Casimir inequalities for a spin-½ Heisenberg strip with four sites, one square and four hexagons per cell

Each cell n ∈ ℤ has spins aₙ, bₙ, cₙ and dₙ of length ½ (ħ = 1), and

H = Σₙ [aₙ·bₙ + aₙ·cₙ + cₙ·bₙ₊₁ + bₙ·dₙ + dₙ·aₙ₊₁ + cₙ·cₙ₊₁].

Bound the ground-state energy per cell, e, in exact rationals by adding angular momenta.

Bounds and percentage ranges are rounded outwards (lower ends down, upper ends up), but a fraction's decimal after ≈ is rounded to the nearest. The gap and percentages come from the printed bounds.

Averaged over n, let x = ⟨aₙ·bₙ⟩, y = ⟨aₙ·cₙ + cₙ·bₙ₊₁⟩/2, z = ⟨bₙ·dₙ + dₙ·aₙ₊₁⟩/2 and u = ⟨cₙ·cₙ₊₁⟩, so that e = x + 2y + 2z + u. A block here is two groups of spins, with one coupling inside each and one between them. The pairs in a group of total length A add up to [A(A + 1) − Σs(s + 1)]/2, and groups of lengths A ≥ B have a scalar product in [−B(A + 1), AB]. A block's lowest level, averaged over its images under the lattice's symmetries, is a linear inequality on the means, and a linear program combines these.

Single bonds give x ≥ −3/4, y ≥ −3/4, z ≥ −3/4 and u ≥ −3/4, so e ≥ −3/4 − 3/2 − 3/2 − 3/4 = −9/2 = −4.5.

Blocks of three spins:
- a₂·(d₁ + b₂) ≥ −½×(1 + 1), so x + z ≥ −1 (the last optimum had −3/2).
- c₁·(a₁ + b₂) ≥ −½×(1 + 1), so y ≥ −1/2 (was −3/4).
- d₁·(b₁ + a₂) ≥ −½×(1 + 1), so z ≥ −1/2 (was −3/4).
- c₂·(c₁ + c₃) ≥ −½×(1 + 1), so u ≥ −1/2 (was −3/4).
Then e = (x + z) + 2y + z + u ≥ −1 − 1 − 1/2 − 1/2 = −3. An optimal point is x = −1/2, y = −1/2, z = −1/2, u = −1/2.

Blocks of four spins:
- a₂·(d₁ + b₂ + c₂) ≥ −½×(3/2 + 1), so x + y + z ≥ −5/4 (was −3/2).
- c₁·(a₁ + b₂ + c₂) ≥ −½×(3/2 + 1), so 2y + u ≥ −5/4 (was −3/2).
- c₂·(c₁ + a₂ + c₃) ≥ −½×(3/2 + 1), so y + 2u ≥ −5/4 (was −3/2).
Then e = (x + y + z) + (1/3)(2y + u) + (1/3)(y + 2u) + z ≥ −5/4 − 5/12 − 5/12 − 1/2 = −31/12 ≈ −2.5833. An optimal point is x = −1/3, y = −5/12, z = −1/2, u = −5/12.

Blocks of five spins:
- c₂·(c₁ + a₂ + b₃ + c₃) ≥ −½×(2 + 1), so y + u ≥ −3/4 (was −5/6).
Then e = (x + y + z) + (y + u) + z ≥ −5/4 − 3/4 − 1/2 = −5/2 = −2.5. An optimal point is x = −1/2, y = −1/4, z = −1/2, u = −1/2. Such blocks of six gain nothing in x, y, z and u alone.

All two-group blocks of up to six among nine consecutive spins (ordered a₁, b₁, c₁, d₁, a₂, …), with 21 unknowns, stay at −5/2.

From above, take products of blocks in which two groups at full length are coupled to their least total spin. The projection theorem gives the moments, and a bond between blocks has their product. Periods of 1 and 2 cells were searched.
- Single spins, repeated every two cells: point a₁, d₁, b₂, c₂ up and b₁, c₁, a₂, d₂ down. Then x = −1/4, y = −1/4, z = −1/4 and u = −1/4, so e ≤ −3/2 = −1.5.
- Pairs: nothing lower was found.
- Up to five spins, repeated every two cells: couple d₁ + b₂ + c₂ (spin 3/2) with a₂ to total spin 1, pointing down, so that, for example, ⟨d₁·a₂⟩ = −5/12, ⟨dᶻ₁⟩ = −5/12 and ⟨aᶻ₂⟩ = 1/4; likewise d₂ + b₃ + c₃ with a₃, pointing up. Then x = −5/12, y = (−2×5/12 − 2×25/144)/4 = −85/288, z = (−2×5/12 − 2×25/144)/4 = −85/288 and u = −25/144, so e ≤ −85/48 ≈ −1.7708.

Numerically, weighted clusters of 13 spins certify e ≥ −2.285 (0.4 s for the best cluster tried), and a matrix-product state of bond dimension 32 certifies e ≤ −2.213 (0.9 s). The gap between the rational bounds −5/2 and −85/48 is 0.729, about 33% of |e| ≈ 2.213. By the numerical bounds, the rational lower bound's own error is 29 to 40% of that gap.

The matrix-product state has x = −0.3596, y = −0.3366, z = −0.4317 and u = −0.3174 (uncertified). Its excess over −5/2 is the sum of each inequality's slack times its multiplier:

inequality | slack | multiplier | product
x + y + z ≥ −5/4 | 0.1221 | 1 | 0.1221
y + u ≥ −3/4 | 0.0960 | 1 | 0.0960
z ≥ −1/2 | 0.0683 | 1 | 0.0683

These products, from the rounded means, add up to 0.2864.

With coupling J on the u bonds, e = x + 2y + 2z + Ju. The inequalities above give:

J | optimal x, y, z, u | e ≥
0 to 1 | −1/4, −1/2, −1/2, −1/4 | −9/4 − (1/4)J
1 to 4 | −1/2, −1/4, −1/2, −1/2 | −2 − (1/2)J